A Landau-level droplet of nine bosons at L = 42 with contact repulsion: bounds from smaller clusters

Nine bosons in the plane are restricted to one Landau level, with orbitals of angular momentum 0, 1, 2, … and total angular momentum L = 42, which leaves 17,354 states. A pair of relative angular momentum m (even) has the energy V_m = 1 at m = 0 and 0 beyond. Bound the least interaction energy E.

Bounds are rounded outwards (lower ones down, upper ones up), the certificate's constant down, and the first term of each S(x) up. Gaps come from the printed numbers.

The energy is Σ V_m n_m, where n_m ≥ 0 is the mean number of pairs with that m, so conditions on the n_m bound it from below. The m of the 36 pairs sum to 9/2 times the part of L that isn't in the centre of mass, so Σ m n_m ≤ 9·42/2 = 189, a mean m ≤ 21/4. That allows n₂ = 36, so it gives only E ≥ 0.

The guiding-centre structure factor at wave number √x is a mean square. Averaged over directions, that says S(x) = 4.5 exp(x/2) + Σ n_m L_m(x) ≥ 0, with Laguerre's L_m. With the first term rounded up, that optimum has S(1.5) ≈ 9.53 + 36·(−0.875) ≈ −22.0. Imposing it at 19 points up to x = 5 gives 0.50, at n₀ ≈ 0.501, n₂ ≈ 18.20, n₆ ≈ 4.06, n₈ ≈ 9.96, n₁₄ ≈ 1.95 and n₁₆ ≈ 1.33 (rounded afterwards). The rounded certificate is V_m ≥ 0.3353 − 0.03346 m + 0.1659 L_m(0.7) + 0.3535 L_m(0.8) + 0.1341 L_m(2) + 0.01113 L_m(2.5) for m = 0, 2, …, 42, so E ≥ 36·0.3353 − 0.03346·189 − 0.1659·6.39 − 0.3535·6.72 − 0.1341·12.24 − 0.01113·15.71 ≥ 0.49. The unrounded certificate, which isn't printed, proves the stronger 0.50.

Clusters give another bound. Let e_k(M) be the least energy of k particles with angular momentum M. Any k of the nine have the same energy per pair as the whole, and a mean internal M ≤ 42(k − 1)/8, so the lower convex hull of e_k over all M ≤ 42 bounds that energy. Only M near the mean are listed, but the hull also takes in the others, bounded by diagonalization or by the hull for k − 1.
k = 3, mean M ≤ 21/2: the bound on e₃(6) is already 0, so there is no gain.
k = 4, mean M ≤ 63/4: the bound on e₄(12) is already 0, so there is no gain.
k = 5, mean M ≤ 21: the bound on e₅(20) is already 0, so there is no gain.
k = 6, mean M ≤ 105/4: for M = 22 to 31, e₆ ≥ 1.1409, 1.1409, 0.6185, 0.6185, 0.6185, 0.6185, 0.6185, 0.6185, 0, 0. The hull rests on M = 24 and 30, so E ≥ (36/15)·[(5/8)·0.6185 + (3/8)·0] ≥ 0.92.

From above, the best single configuration, in the orbitals 0² 4⁵ 11² (exponents are occupations), has n₀, n₂, …, n₁₄ ≈ 5.99, 11.66, 5.14, 3.45, 4.71, 1.74, 0.15, 2.78 and, from all its unrounded n_m, E ≤ 5.99. Diagonalization gives 2.76, 12.54, 5.34, 5.25, 3.34, 2.56, 1.85, 1.20 and E ≤ 2.77.
bound | largest matrix | E ≥ | gap/2.77 | time
pairs | 1 | 0.00 | 100% | –
pairs and S(x) | 1 | 0.50 | 82% | 20 ms
k = 3 | 27 | 0.00 | 100% | 10 ms
k = 4 | 108 | 0.00 | 100% | 20 ms
k = 5 | 427 | 0.00 | 100% | 0.1 s
k = 6 | 1360 | 0.92 | 67% | 2 s

For L = 39 to 44, the best of these methods, rerun at each L, put E in [1.39, 3.21], [1.23, 3.19], [1.08, 3.18], [0.92, 2.77], [0.77, 2.77], [0.61, 2.36].